14 strictly correlated electrons in a dome-shaped dot

In the continuous plane, 14 electrons have a density ρ ∝ (1 − r²/4) for r < 2. Pairs at distance d repel with w = exp(−d/5)/d. V is the least mean repulsion of any plan, a joint distribution of the 14 positions with density ρ.

Bounds on V are rounded outwards (lower ones down, upper ones up), and percentages come from the printed numbers unless stated otherwise.

A first bound uses only ∫r²ρ = 14·(4/3) = 56/3. As Σ_{i<j} d² = 14Σ|r_i|² − |Σr_i|², the mean d² of the 91 pairs is at most (2/13)·(56/3) ≈ 2.87, and since w is falling and convex in d², V is at least 91 times w at that d²: V ≥ 38.2.

Upper bounds. The mean number N(r) within r is 1, 2, … at r = 0.381, 0.545, 0.674, 0.787, 0.890, 0.988, 1.08, 1.18, 1.27, 1.36, 1.47, 1.58, 1.71. Cut ρ into 2800 thin annuli of equal weight, deal them into 200 equally likely configurations, optimize each one's angles and rotate it at random. Placing electrons at N(r) = t, 1 + t, 2 + t, … for 0 < t < 1 gives V ≤ 53.876, the zigzag t, 2 − t, 2 + t, 4 − t, 4 + t, … gives 53.751, and annealing the deal gives 53.702 (29 s).

Lower bounds. Suppose w ≥ g = u(r) + u(r′) + Σ_{l≤L} K_l(r, r′) cos lθ at all radii and mutual angles θ, where each kernel K_l is positive semidefinite. Summed over all pairs and self-pairs, its term is a sum of squared multipole moments, which average at least those of ρ (zero for l > 0). So V ≥ 13∫ρu + ½∬ρρK₀ − ½Σ∫ρK_l(r, r). A semidefinite program finds g in 20 radial splines, and interval arithmetic checks it everywhere, lowering it slightly where needed. Gaps to the best plan are relative to its repulsion:
L | unknowns | V ≥ | gap | time | g at r = r′ = 1.1
0 | 210 | 32.259 | 40% | 5 s | 0.293
1 | 420 | 45.003 | 16% | 6 s | 0.469 + 0.269 cos θ
2 | 630 | 50.050 | 6.8% | 6 s | 0.578 + 0.428 cos θ + 0.142 cos 2θ
3 | 840 | 52.224 | 2.8% | 8 s | 0.651 + 0.535 cos θ + 0.227 cos 2θ + 0.079 cos 3θ
4 | 1050 | 53.152 | 1.0% | 7 s | 0.702 + 0.617 cos θ + 0.294 cos 2θ + 0.131 cos 3θ + 0.044 cos 4θ
6 | 1470 | 53.625 | 0.14% | 10 s | 0.756 + 0.705 cos θ + 0.367 cos 2θ + 0.190 cos 3θ + 0.091 cos 4θ + 0.037 cos 5θ + 0.010 cos 6θ
8 | 1890 | 53.644 | 0.11% | 14 s | 0.765 + 0.720 cos θ + 0.379 cos 2θ + 0.201 cos 3θ + 0.100 cos 4θ + 0.044 cos 5θ + 0.015 cos 6θ + 0.003 cos 7θ
12 | 2730 | 53.645 | 0.11% | 33 s | 0.765 + 0.719 cos θ + 0.379 cos 2θ + 0.200 cos 3θ + 0.100 cos 4θ + 0.044 cos 5θ + 0.016 cos 6θ + 0.004 cos 7θ
Terms of g under 0.0005 in size are left out.

So 53.645 ≤ V ≤ 53.702. What follows is uncertified. In the best plan, multipole fluctuations account for 3% of the unrounded gap (l = 0), 6% (l = 1), 7% (l = 2), 5% (l = 3), 3% (l = 4), 5% (l = 5) and 2% (l = 6). The rest is any other l, w − g on the plan's pairs, and discretization.

The bound's derivative approximates the Kantorovich potential v = δV/δρ; a trap −v would balance the repulsion. The last three columns are averages over the best plan, for an electron at r and for the count within r:
r | N(r) | ρ | v − v(1.9) | outward force | distance to nearest neighbour | count's variance
0.17 | 0.20 | 2.2 | 6.81 | 1.0 | 0.72 | 0.2
0.29 | 0.58 | 2.2 | 6.66 | 1.7 | 0.70 | 0.2
0.55 | 2.04 | 2.1 | 6.04 | 3.0 | 0.71 | 0.7
0.73 | 3.48 | 1.9 | 5.42 | 3.9 | 0.72 | 0.2
0.88 | 4.90 | 1.8 | 4.80 | 4.5 | 0.74 | 0.4
1 | 6.12 | 1.7 | 4.23 | 5.0 | 0.74 | 0.5
1.1 | 7.19 | 1.6 | 3.72 | 5.3 | 0.76 | 0.4
1.3 | 9.33 | 1.3 | 2.66 | 5.2 | 0.80 | 0.7
1.4 | 10.36 | 1.1 | 2.15 | 5.0 | 0.82 | 0.4
1.6 | 12.19 | 0.80 | 1.20 | 4.4 | 0.89 | 0.6
1.8 | 13.49 | 0.42 | 0.374 | 3.8 | 0.99 | 0.2
1.9 | 13.87 | 0.22 | 0 | 3.4 | 1.1 | 0.1

How closely the rounded series for g follow w at r = r′ = 1.1:
θ | w | L = 1 | L = 2 | L = 4 | L = 12
15° | 3.288 | 0.729 | 1.114 | 1.667 | 1.989
30° | 1.567 | 0.702 | 1.020 | 1.361 | 1.470
45° | 1.004 | 0.659 | 0.881 | 1.002 | 1.004
60° | 0.730 | 0.604 | 0.721 | 0.711 | 0.725
75° | 0.571 | 0.539 | 0.566 | 0.536 | 0.570
90° | 0.471 | 0.469 | 0.436 | 0.452 | 0.470
105° | 0.404 | 0.399 | 0.344 | 0.402 | 0.403
120° | 0.359 | 0.335 | 0.293 | 0.356 | 0.358
150° | 0.308 | 0.236 | 0.278 | 0.293 | 0.307
180° | 0.293 | 0.200 | 0.292 | 0.292 | 0.293

Each program's dual is a relaxed pair distribution. In any plan 14 + 2⟨Σ_{i<j} cos lθ⟩ is a mean square, but these distributions need to keep it nonnegative only for l ≤ L:
l | L = 1 | L = 2 | L = 4 | L = 12 | plan
1 | 0.4 | 0.1 | 0.3 | 0.3 | 0.3
2 | −162 | 1.4 | 0.4 | 0.7 | 0.6
3 | 52 | −152 | 1.5 | 0.6 | 0.7
4 | 177 | 61 | 7 | 5 | 5
5 | −45 | 31 | −100 | 10 | 9
6 | −129 | 152 | 77 | 4 | 5